Enclosing the natural occupation numbers of HPN

HPN lies in the yz plane, with z pointing from P to N and H on the +y side. It has P–H = 1.46 Å, P–N = 1.57 Å and ∠HPN = 100°. Ĥ is the Coulomb Hamiltonian of 9 electrons (14 more are frozen) in 8 orbitals: 7a′² 8a′² 9a′² 2a″² 10a′¹ of Hartree–Fock (ROHF) in cc-pVDZ, and the 3 virtual combinations closest to the STO-3G space. Its rounded integrals define a finite-basis problem, not the continuum one. Energies are in mEh, with totals counted from E(ROHF) = −395.684 Eh. The spin-averaged Fock levels are 7a′ −733 (51% on P), 8a′ −526 (50% on N), 9a′ −451 (69% on P), 2a″ −430 (57% on N), 10a′ −174 (93% on N), 3a″ 145 (57% on P), 11a′ 400 (59% on P) and 12a′ 542 (61% on P). Percentages are uncertified weights of orbitals on atoms and, below, of vectors in excitations i → a of the ROHF determinant (only the largest are listed).

ψ is the lowest of 1204 ²A′ states (in Cs), and n₁ ≥ … ≥ n₈ are the eigenvalues of its spin-summed one-electron density matrix. Given sharp floors L under its energy and β under the next level, bound them from the energies E and occupations of trial states φ: configuration interaction truncated by excitation rank. Bounds are rounded outwards. Widths are taken from the printed bounds; other table entries, intermediate steps and diagnostics use unrounded values.

As an exception, sums of occupations come from their rounded bounds. The margin (±) from Weyl's inequality is rounded up.

The second ²A′ level (54% 9a′ → 10a′), rounded down, is β = 33. A verified Cholesky factorization of Ĥ − β plus a rank-one term proves that only ψ lies below it (this step needs the whole matrix, and is not timed below). A converged Temple bound gives L ≈ −83.521. By Eckart, the angle between φ and ψ has sin²θ ≤ (E − L)/(β − L). Half of any orbital's occupation is a probability, sin²α, and no measurement separates two states by more than their angle, so α moves by at most θ. By min–max this holds for each n_k.

CISDT lies 3.0718 above L, so θ ≤ arcsin √(3.0718/116.521) ≈ 0.1631. Its n₆ = 0.0881 has α = 0.2115, so ψ's lies between 2 sin²(0.2115 − θ) and 2 sin²(0.2115 + θ), in [0.004, 0.268]. Its n₄ = 1.9181 has α = 1.3670, so ψ's lies between 2 sin²(1.3670 − θ) and 2 sin²(1.3670 + θ), in [1.742, 1.997]. Weyl's inequality with the trace distance gives only n₆ = 0.0881 ± 0.325, which does not even prove it positive. The last column divides by the uncertified true n₆ = 0.0964.
φ | dimension | ms to find φ | E − L | θ ≤ | true θ (uncertified) | n₄ of φ | of ψ | n₆ of φ | of ψ | width/n₆
ROHF | 1 | <0.1 | 83.5 | 1.01 | 0.32 | 2 | [0.566, 2] | 0 | [0, 1.434] | 15
CIS | 20 | 0.7 | 79.6 | 0.974 | 0.29 | 1.9896 | [0.503, 2] | 0.0104 | [0, 1.497] | 16
CISD | 148 | 3 | 5.16 | 0.212 | 0.062 | 1.9212 | [1.679, 2] | 0.0841 | [0, 0.331] | 3.4
CISDT | 504 | 21 | 3.07 | 0.164 | 0.043 | 1.9181 | [1.742, 1.997] | 0.0881 | [0.004, 0.268] | 2.7
CISDTQ | 936 | 120 | 0.105 | 0.0301 | 0.0064 | 1.9104 | [1.883, 1.934] | 0.0960 | [0.072, 0.124] | 0.54
CISDTQ5 | 1154 | 220 | 0.0197 | 0.0131 | 0.0025 | 1.9102 | [1.899, 1.921] | 0.0963 | [0.085, 0.108] | 0.24
CISDTQ56 | 1201 | 310 | 7.00×10⁻⁵ | 0.000776 | 0.00014 | 1.9101 | [1.9094, 1.9108] | 0.0964 | [0.0957, 0.0971] | 0.015

With CISDTQ56's θ ≤ 0.000776:
occupation | φ's natural orbital | in φ | α | in ψ
n₁ | 83% 7a′ | 1.98921 | 1.49727 | [1.98897, 1.98944]
n₂ | 66% 9a′ | 1.97643 | 1.46203 | [1.97609, 1.97677]
n₃ | 54% 8a′ | 1.96493 | 1.43798 | [1.96451, 1.96534]
n₄ | 100% 2a″ | 1.91014 | 1.35721 | [1.9094, 1.9108]
n₅ | 98% 10a′ | 1.00995 | 0.79037 | [1.0083, 1.0116]
n₆ | 100% 3a″ | 0.09637 | 0.22132 | [0.0957, 0.0971]
n₇ | 99% 11a′ | 0.03082 | 0.12445 | [0.03043, 0.03120]
n₈ | 100% 12a′ | 0.02216 | 0.10545 | [0.02183, 0.02249]

The weak occupations, from n₆ on, add up to [0.1479, 0.1508], while 9 less the others gives [0.1460, 0.1528]. Between 0.02 and 1.98, a common rule for choosing active orbitals, lie n₂ to n₈, and provably no others. Lowering L by 0.1 would widen n₆ to [0.072, 0.124], by 1 to [0.033, 0.191] and by 10 to [0, 0.471].

Varying P–N, with new orbitals, CISDTQ56 gives:
P–N | E − L | β − L | θ ≤ | n₄ of φ | of ψ | n₆ of φ | of ψ
1.40 Å | 4.69×10⁻⁵ | 115 | 0.000640 | 1.9380 (2a″) | [1.93758, 1.93848] | 0.0684 (3a″) | [0.06797, 0.06891]
1.57 Å | 7.00×10⁻⁵ | 117 | 0.000776 | 1.9101 (2a″) | [1.9094, 1.9108] | 0.0964 (3a″) | [0.0957, 0.0971]
1.80 Å | 6.93×10⁻⁵ | 119 | 0.000763 | 1.8510 (2a″) | [1.8501, 1.8518] | 0.1551 (3a″) | [0.1542, 0.1559]
2.10 Å | 5.75×10⁻⁵ | 111 | 0.000719 | 1.7235 (2a″) | [1.7224, 1.7245] | 0.2812 (3a″) | [0.2801, 0.2822]

So n₆ rises at each step from 1.40 Å to 2.10 Å.